The anatomy of a DQG certificate for PO, (7e, 6o)

The bond length is set to 1.49 Å. H is the Coulomb Hamiltonian of 7 electrons in the 6 natural orbitals of a ²B₁ CASSCF/cc-pVDZ solution, with 8 inner orbitals (6 a₁, 1 b₁, 1 b₂) kept full. This finite model is defined by its integrals in double precision, and its lower bounds say nothing about the continuum.

Orbitals (C2v labels; main atomic weights):
1 (b₁): π; O 2p 74%, P 3p 25%
2 (a₁): σ; O 2p 68%, P 3p 26%
3 (b₂): π; O 2p 71%, P 3p 28%
4 (b₁): π*; P 3p 75%, O 2p 24%
5 (b₂): π*; P 3p 64%, O 2p 28%
6 (a₁): σ*; P 3p 47%, O 2p 17%, non-valence 17%

The determinant Φ with occupations |222100⟩ and unpaired spins up lies at −415.5536 hartree. E is H's lowest doublet eigenvalue, in millihartree (mEh) from there, and −E will be called the correlation energy. Which spin and symmetry blocks of the D, Q and G conditions carry the lower bound, and which squares hold its slack?

Energy bounds are rounded outwards (lower ones down, upper ones up). The gaps and percentages that follow come from the printed numbers, except the channels' shares in Φ and Ψ, which are rounded to add up to 100%.

⟨H⟩ is linear in the one- and two-electron density matrices (the moments), so its minimum under conditions that every state obeys is a lower bound, here certified in interval arithmetic. The minimizing moments are called the optimum. With annihilators a, occupations n = a†a and their total N, ⟨B†B⟩ ≥ 0 for any linear combination B of monomials aa (D), a†a† (Q) or a†a (G). For aaa (T1) or a†aa (T2), the three-electron terms cancel in ⟨B†B + BB†⟩ ≥ 0. T2′ is ⟨B†B + CC†⟩ ≥ 0, where C is of type a†aa and B adds single annihilators to it. The moments are averaged over the doublet (Φ's and Ψ's below, too), and obey the sum rules ⟨S²⟩ = 3/4 and ⟨X(N − 7)⟩ = 0 for X = 1 or a†a. So the 7 electrons form 15/2 singlet and 27/2 triplet pairs, and the 5 holes 4 and 6. The singlet operators are P(p,q) = (a_p↑a_q↓ + a_q↑a_p↓)/√2, P(p,p) = a_p↑a_p↓ and C(p,q) = (a†_p↑a_q↑ + a†_p↓a_q↓)/√2, and the triplets are represented by R(p,q) = a_p↑a_q↑ and M(p,q) = a†_p↑a_q↓. Each condition thus splits into a singlet and a triplet channel, which are matrices with a row for each operator.

Full CI (54 ²B₁ functions) gives a state Ψ with the leading weights |222100⟩ 0.942, |220120⟩ 0.021, |121210⟩ 0.014, |211111⟩ 0.011, |202102⟩ 0.0047, |112201⟩ 0.0043 and occupations 1.980, 1.972, 1.929, 1.020, 0.072, 0.028. Ψ proves E ≤ −93.767 and is numerically exact, so a lower bound's gap to that is its own slack. DQG gives E ≥ −99.71 in 0.08 s, a gap of 5.943 mEh, or 6.3% of the correlation energy.

The multipliers found write H − L = Σ w B†B, with L the bound and w ≥ 0 in mEh, up to the sum rules and the spin average. So in Φ the squares add up to −L = 99.71 mEh. These are the largest, with the leading terms of each normalized B (all such details are uncertified).
block | terms of B that annihilate Φ | its other terms | w | ⟨B†B⟩ in Φ | product
G singlet A₁ | 0.78 C(2,6) + 0.44 C(3,5) − 0.26 C(1,4) + … | 0.22 C(4,4) + 0.17 C(5,3) − 0.15 C(4,1) + 0.12 C(6,2) − 0.10 C(2,2) + … | 1365 | 0.055 | 75.1
G singlet A₁ | 0.71 C(3,5) − 0.53 C(2,6) − 0.32 C(1,4) + … | −0.15 C(3,3) + 0.13 C(2,2) + 0.08 C(5,3) + 0.08 C(4,4) − 0.07 C(4,1) + … | 413 | 0.011 | 4.54
G triplet A₁ | 0.83 M(2,6) + 0.38 M(3,5) + 0.24 M(2,2) + … | −0.08 M(5,3) − 0.07 M(6,2) + 0.05 M(4,1) | 327 | 0.013 | 4.25
D singlet A₁ | 0.93 P(6,6) + 0.34 P(5,5) + … | 0.08 P(2,2) + 0.08 P(3,3) + 0.04 P(1,1) − 0.01 P(1,4) | 249 | 0.014 | 3.49
That is 88% of the sum.

In Ψ they add up to the gap, and the bound would be exact if every B annihilated Ψ. These are the largest there.
block | terms of B that annihilate Φ | its other terms | w | ⟨B†B⟩ in Ψ | product
G singlet A₁ | 0.78 C(2,6) + 0.44 C(3,5) − 0.26 C(1,4) + … | 0.22 C(4,4) + 0.17 C(5,3) − 0.15 C(4,1) + 0.12 C(6,2) − 0.10 C(2,2) + … | 1365 | 0.00080 | 1.09
G singlet A₁ | 0.71 C(3,5) − 0.53 C(2,6) − 0.32 C(1,4) + … | −0.15 C(3,3) + 0.13 C(2,2) + 0.08 C(5,3) + 0.08 C(4,4) − 0.07 C(4,1) + … | 413 | 0.0015 | 0.620
G triplet A₁ | 0.68 M(6,6) + 0.52 M(2,2) − 0.31 M(2,6) + … | 0.04 M(5,3) + 0.03 M(6,2) − 0.02 M(4,1) + … | 836 | 0.00065 | 0.543
D singlet A₁ | 0.93 P(6,6) + 0.34 P(5,5) + … | 0.08 P(2,2) + 0.08 P(3,3) + 0.04 P(1,1) − 0.01 P(1,4) | 249 | 0.0012 | 0.299
That is 43% of the sum.

Each channel's share of those two sums, over all its squares before rounding, and the bound without it:
channel | rows | in Φ | in Ψ | E ≥ without it | factor on the gap
D singlet | 21 | 4% | 6% | −102.26 | ×1.43
D triplet | 15 | < 1% | < 1% | −99.71 | ×1.00
Q singlet | 21 | 7% | 11% | −111.37 | ×2.96
Q triplet | 15 | 1% | 6% | −101.99 | ×1.38
G singlet | 36 | 80% | 54% | −461 | ×61.8
G triplet | 36 | 8% | 23% | −104.96 | ×1.88

Without the G singlet, the optimum violates G, for example on orbitals 4 [π*] and 6 [σ*]. For B = a†₄↑a₆↑, B†B = (1−n₄↑)n₆↑ = n₆↑ − n₄↑n₆↑ has the mean 0.006 in Ψ, but −0.037 in that optimum.

Without the Q singlet, the optimum violates Q, for example on orbitals 1 [π] and 4 [π*]. Take B₁ = a†₄↑a†₄↓ and B₂ = a†₁↑a†₁↓.
rounded mean of | Ψ | optimum
B₁†B₁ = (1−n₄↑)(1−n₄↓) = 1 − n₄↑ − n₄↓ + n₄↑n₄↓ | 0.000 | −0.001
B₂†B₂ = (1−n₁↑)(1−n₁↓) = 1 − n₁↑ − n₁↓ + n₁↑n₁↓ | 0.000 | −0.004
B₁†B₂ = a₄↓a₄↑a†₁↑a†₁↓ = a†₁↑a†₁↓a₄↓a₄↑ | 0.000 | −0.093
The last column's −0.004 for B₂ is already impossible, and the cross term makes it worse. For B = B₁ + B₂, ⟨B†B⟩ = −0.001 − 0.004 − 2×0.093 = −0.191, against 0.000 in Ψ.

Without the G triplet, the optimum violates G, for example on orbitals 2 [σ] and 6 [σ*]. Take B₁ = a†₂↑a₂↓ and B₂ = a†₆↑a₆↓.
rounded mean of | Ψ | optimum
B₁†B₁ = (1−n₂↑)n₂↓ = n₂↓ − n₂↑n₂↓ | 0.008 | 0.004
B₂†B₂ = (1−n₆↑)n₆↓ = n₆↓ − n₆↑n₆↓ | 0.008 | 0.001
B₁†B₂ = a†₂↓a₂↑a†₆↑a₆↓ = a†₂↓a†₆↑a₆↓a₂↑ | −0.007 | −0.009
In the last column the cross term's size exceeds the Cauchy–Schwarz limit √(0.004×0.001) = 0.002. For B = B₁ + B₂, ⟨B†B⟩ = 0.004 + 0.001 − 2×0.009 = −0.013, against 0.002 in Ψ.

Without the D singlet, the optimum violates D, for example on orbitals 4, 5 [π*]. Take B₁ = a₅↓a₅↑ and B₂ = a₄↓a₄↑.
rounded mean of | Ψ | optimum
B₁†B₁ = n₅↑n₅↓ | 0.023 | 0.028
B₂†B₂ = n₄↑n₄↓ | 0.020 | 0.017
B₁†B₂ = a†₅↑a†₅↓a₄↓a₄↑ | 0.000 | −0.044
In the last column the cross term's size exceeds the Cauchy–Schwarz limit √(0.028×0.017) = 0.022. For B = B₁ + B₂, ⟨B†B⟩ = 0.028 + 0.017 − 2×0.044 = −0.043, against 0.043 in Ψ.

Without the Q triplet, the optimum violates Q, for example on orbitals 3 [π] and 5 [π*]. For B = a†₃↑a†₅↑, B†B = (1−n₃↑)(1−n₅↑) = 1 − n₃↑ − n₅↑ + n₃↑n₅↑ has the mean 0.001 in Ψ, but −0.005 in that optimum.

Dropping a single symmetry block of G gives these lower bounds, and factors on the gap.
symmetry | rows | singlet | triplet
A₁ | 12 | −457 (×61.1) | −104.66 (×1.83)
A₂ | 8 | −99.93 (×1.04) | −99.99 (×1.05)
B₁ | 8 | −100.17 (×1.08) | −99.76 (×1.01)
B₂ | 8 | −104.49 (×1.80) | −99.73 (×1.00)

Adding three-index channels to DQG, one at a time:
added | rows | E ≥ | gap closed | seconds
T1 doublet | 70 | −97.22 | 42% | 0.09
T1 quartet | 20 | −99.17 | 9.1% | 0.07
T2′ doublet | 222 | −94.411 | 89% | 0.2
T2′ quartet | 90 | −97.27 | 41% | 0.06
all four | 402 | −94.411 | 89% | 0.2